Bose–Hubbard model on the two-leg ladder at filling 2

Each site of the infinite two-leg ladder holds any number of bosons, n = b†b. A site has 2 leg bonds and 1 rung bond.
H = −Σ_leg K_ij − 2 Σ_rung K_ij + Σ u_i, with K_ij = b_i†b_j + h.c. and u = 15n(n − 1).
Bound e, the lowest energy per site at mean density ⟨n⟩ = 2.

Bounds and percentage ranges are rounded outwards (lower ends down, upper ends up). Gaps and other percentages come from the printed numbers.

Anderson's bound writes H as a sum of overlapping cluster Hamiltonians h, each at least its lowest level. A chemical potential handles the density: replacing u by v = u − 34n shifts e by −68. Each h conserves N = Σ n, so small N can be diagonalized (levels at or near the minimum are rounded down, to certified floors). For the tail of large N, h is bounded by a sum of one-site floors, since ±K_ij ≤ n_i + n_j.
A leg bond has h = −K₁₂ + ¼(v₁ + v₂). On |2, 2⟩, |3, 1⟩, |4, 0⟩ (symmetrized) it is [−19, −2√3, 0; −2√3, −23/2, −2; 0, −2, 11]. For N = 0…4 the lowest levels are 0, −9.5, −17.5, −20.175, −20.3723. For whole n the floor is 3.75n² − 13.25n ≥ 5n − 21.5 on each end, so h ≥ 5N − 43, which is at least −18 from N = 5 on.
A rung bond has 2 times the h of a leg bond.
So e ≥ 68 − 20.3723 + 1/2 × (−40.7446) ≥ 27.255.

For the star of bonds around a site, let h be 0.72u − 30.8n at the centre, plus the mean of 0.1u − 3.3n − K over its 2 leg neighbours, plus 0.18u − 7.1n − K for its rung neighbour. For N = 0…11 the lowest levels are 0, −30.859, −40.825, −47.873, −50.13, −51.97, −53.465, −53.944, −54.0147, −53.125, −51.742, −49.582. For whole n the floor is 10.8n² − 43.6n ≥ 2.4n − 48.8 on the centre, 0.75n² − 2.9n ≥ 2.4n − 9.2 on each of 2 tips and 2.7n² − 10.8n ≥ 2.4n − 15.6 on one tip, so h ≥ 2.4N − 82.8, which is at least −54 from N = 12 on. The stars add up to H with u replaced by u − 41.2n, so e ≥ 82.4 − 54.0147 ≥ 28.385.

Trial states bound e from above. The best Gutzwiller product of one-site states that was found has probabilities P(0), P(1), … ≈ <0.001, 0.069, 0.861, 0.069, 0.001, <0.001, … with |⟨b⟩| = 0.78. From its unrounded amplitudes, on-site energy 32.123 and hopping −2.459 give e ≤ 29.664. Products of clusters of 2 sites, holding all the rung bonds, give 29.200. A pair gas starts from n = 2 everywhere, with energy 30. Exciting a bond to (|3, 1⟩ + |1, 3⟩)/√2 costs Δ = 30, with matrix element τ = 2√3 and 4√3 on leg and rung bonds. Let ψ be the square root of a distribution that excites disjoint bonds with weight y² each, y = 0.1 and 0.21. As ψ ≥ 0 and no off-diagonal element of H is positive, other hops can be dropped, and a bond that is excited with probability w adds at most w(Δ − 2τ/y). The monomer–dimer recursion gives w ≥ 0.008941 and 0.04074. With 1 and 1/2 bonds per site that adds at most −1.084, so e ≤ 28.916. Matrix-product states of bond dimension 2, 4, 8 and 12 give 29.216, 28.772, 28.713 and 28.711.

In the table, a cluster's bonds first have equal weights within a class, each with its share of its ends. Then each u, n and bond gets its own weight. The chemical potential is optimized for every entry. Sectors up to the listed N are certified one by one, on symmetric states, which hold the lowest level by Perron–Frobenius. A double star is a bond and every bond that touches it. 'With all neighbours' adds every adjacent site, and all bonds among them. Gaps from the reweighted bounds to 28.711 are relative to T = 2.74, the size of the hopping energy in the matrix-product state.
clusters | sites | N ≤ | states in the largest sector | e ≥ (equal) | e ≥ (reweighted) | gap | seconds
bonds | 2, 2 | 24 | 13 | 27.255 | 27.255 | 53% | 0.3
stars | 4 | 12 | 252 | 28.247 | 28.385 | 12% | 0.6
4-rings | 4 | 12 | 119 | 28.279 | 28.279 | 16% | 0.2
double stars | 6, 6 | 21 | 32890 | 28.383 | 28.568 | 5.2% | 58
two 4-rings on one bond | 6 | 17 | 6666 | 28.499 | 28.593 | 4.3% | 3
bonds with all neighbours | 6, 6 | 21 | 32890 | 28.476 | 28.592 | 4.3% | 50

Once averaged over the lattice's symmetries, a state has the same ⟨n⟩, ⟨u⟩ and ⟨K⟩ throughout each class, and reweighting exploits that. The optimum of the equally weighted two 4-rings on one bond has these uncertified averages:
part | averages | its best share of the class's u or K
α: 4 sites of degree 2 | ⟨n⟩ = 2.00, ⟨u⟩ = 31.669 | 0.21
β: 2 sites of degree 3 | ⟨n⟩ = 2.00, ⟨u⟩ = 31.658 | 0.79
4 leg bonds α–β | ⟨K⟩ = 1.42 | 1.00
2 rung bonds α–α | ⟨K⟩ = 1.83 | 0.16
1 rung bond β–β | ⟨K⟩ = 1.59 | 0.84
After reweighting, ⟨u⟩ = 31.702 on sites, ⟨K⟩ = 1.35 on leg bonds and ⟨K⟩ = 1.75 on rung bonds. Leaving the weights of n, of u or of the bonds unoptimized gives 28.512, 28.507 or 28.500. With all weights free, also making equivalent sites agree on every P(n) up to n = 5 adds nothing visible. At the reweighted optimum (28.593) the 6-site cluster has N = 12, and P(n) ≈ <0.001, 0.056, 0.889, 0.055, <0.001, … on a site of degree 3, against <0.001, 0.048, 0.905, 0.047, <0.001, … in the matrix-product state. Thus 28.593 ≤ e ≤ 28.711, and the Gutzwiller bound is too high by 34% to 40% of T.

With the hopping scaled by s, using reweighted two 4-rings on one bond:
s | e ≥ | Gutzwiller e ≤ | its largest |⟨b⟩|
1/4 | 29.923 | 30.000 | 0
1/2 | 29.683 | 30.000 | 0
3/4 | 29.250 | 30.000 | 0
5/4 | 27.700 | 28.874 | 0.97
3/2 | 26.599 | 27.838 | 1.06
2 | 23.975 | 25.353 | 1.16
As e is concave in s, the true hopping energy at s = 1 is at least (27.7 − 28.711)/0.25 = −4.044 and at most (28.711 − 29.25)/0.25 = −2.156.